Charge transfer with six strictly correlated electrons on 5 sites of a triangular lattice

A finite lattice model has six electrons, at most two per site. Along two unit vectors at 60°, the sites are A (0,0), B (1,0), C (5,0), D (3,1), E (4,1):

  A B       C
         D E

The Coulomb pair energy 100/r is rounded to w = 100, 58, 38, 28, 25, 22, 20 at squared distances r² = 1, 3, 7, 13, 16, 21, 25. A pair on one site has w = 150. For 0 ≤ x ≤ 1 the mean occupations are ρ = A 0.4 + x, B 1.35, C 1.4, D 0.85, E 2 − x. A plan is a mixture of configurations (lists of occupied sites) with these means, and V(x) is the least mean repulsion of any plan.

The pair energies are
    A   B   C   D   E
A 150 100  20  28  22
B     150  25  38  28
C         150  58 100
D             150 100
E                 150

Lower bounds. For a potential u on the sites, let c be the least of repulsion minus summed u over the 45 configurations. Averaging over a plan gives V(x) ≥ c + Σ u_i ρ_i(x), a line of slope u_A − u_E. Each u below is optimal at the stated x, and a configuration that attains c is in brackets.
1. At x = 0, u = (0, 77, 241, 175, 289) has c = 919 − 1071 = −152 (ABCDEE) and Σuρ = 1168.1 − 289x, so V ≥ 1016.1 − 289x.
2. At x = 1, u = (25, 46, 58, 0, 66) has c = 839 − 220 = 619 (AABCDE) and Σuρ = 285.3 − 41x, so V ≥ 904.3 − 41x.
3. Lines 1 and 2 cross at x ≈ 0.45, where u = (0, 76, 88, 69, 135) has c = 860 − 444 = 416 (ABBCDE) and Σuρ = 554.45 − 135x, so V ≥ 970.45 − 135x.
4. Lines 1 and 3 cross at x ≈ 0.30, where u = (0, 76, 136, 69, 183) has c = 926 − 654 = 272 (ABBCEE) and Σuρ = 717.65 − 183x, so V ≥ 989.65 − 183x.
5. Lines 2 and 3 cross at x ≈ 0.70, where u = (0, 21, 33, 14, 80) has c = 839 − 148 = 691 (AABCDE) and Σuρ = 246.45 − 80x, so V ≥ 937.45 − 80x.
6. Lines 1 and 4 cross at x ≈ 0.25, where u = (0, 76, 241, 174, 288) has c = 872 − 1020 = −148 (ABCCDE) and Σuρ = 1163.9 − 288x, so V ≥ 1015.9 − 288x.

Upper bounds. At both ends, and wherever the highest line changes, a plan attains it:
x = 0: 0.4 ABCDEE + 0.25 BCCDEE + 0.2 BBCDEE + 0.15 BBCCEE costs 0.4·919 + 0.25·1160 + 0.2·996 + 0.15·1062 = 1016.1.
Lines 1 and 6, x = 0.2: 0.6 ABCDEE + 0.2 BBCCDE + 0.15 BBCCEE + 0.05 BCCDEE costs 0.6·919 + 0.2·948 + 0.15·1062 + 0.05·1160 = 958.3.
Lines 6 and 4, x = 26.25/105 = 0.25: 0.6 ABCDEE + 0.2 BBCCDE + 0.15 BBCCEE + 0.05 ABCCDE costs 0.6·919 + 0.2·948 + 0.15·1062 + 0.05·872 = 943.9.
Lines 4 and 3, x = 19.2/48 = 0.4: 0.45 ABCDEE + 0.2 ABCCDE + 0.2 BBCCDE + 0.15 ABBCEE costs 0.45·919 + 0.2·872 + 0.2·948 + 0.15·926 = 916.45.
Lines 3 and 5, x = 33/55 = 0.6: 0.4 ABCCDE + 0.25 ABCDEE + 0.2 ABBCDE + 0.15 ABBCEE costs 0.4·872 + 0.25·919 + 0.2·860 + 0.15·926 = 889.45.
Lines 5 and 2, x = 33.15/39 = 0.85: 0.4 ABCCDE + 0.25 AABCDE + 0.2 ABBCDE + 0.15 ABBCEE costs 0.4·872 + 0.25·839 + 0.2·860 + 0.15·926 = 869.45.
x = 1: 0.4 AABCDE + 0.25 ABCCDE + 0.2 ABBCDE + 0.15 ABBCCE costs 0.4·839 + 0.25·872 + 0.2·860 + 0.15·918 = 863.3.
Mixing neighbouring plans attains it in between, so V is exact throughout. Its greatest sag below its end-to-end chord is 38.53, and relative to that the largest gap was 62% with 2 lines, 15% with 3 or 4 and 0.13% with 5.

At a kink two potentials are optimal, so their difference stops a combination of counts n from fluctuating:
x | slope | in every optimal plan
0.2 | −289 → −288 | n(AC) = 2
0.25 | −288 → −183 | n(AB) = 2
0.4 | −183 → −135 | n(CE) = 3
0.6 | −135 → −80 | n(A) = 1
0.85 | −80 → −41 | n(DE) = 2
For any bias b between −288 and −183, V(x) − bx is least at x = 0.25.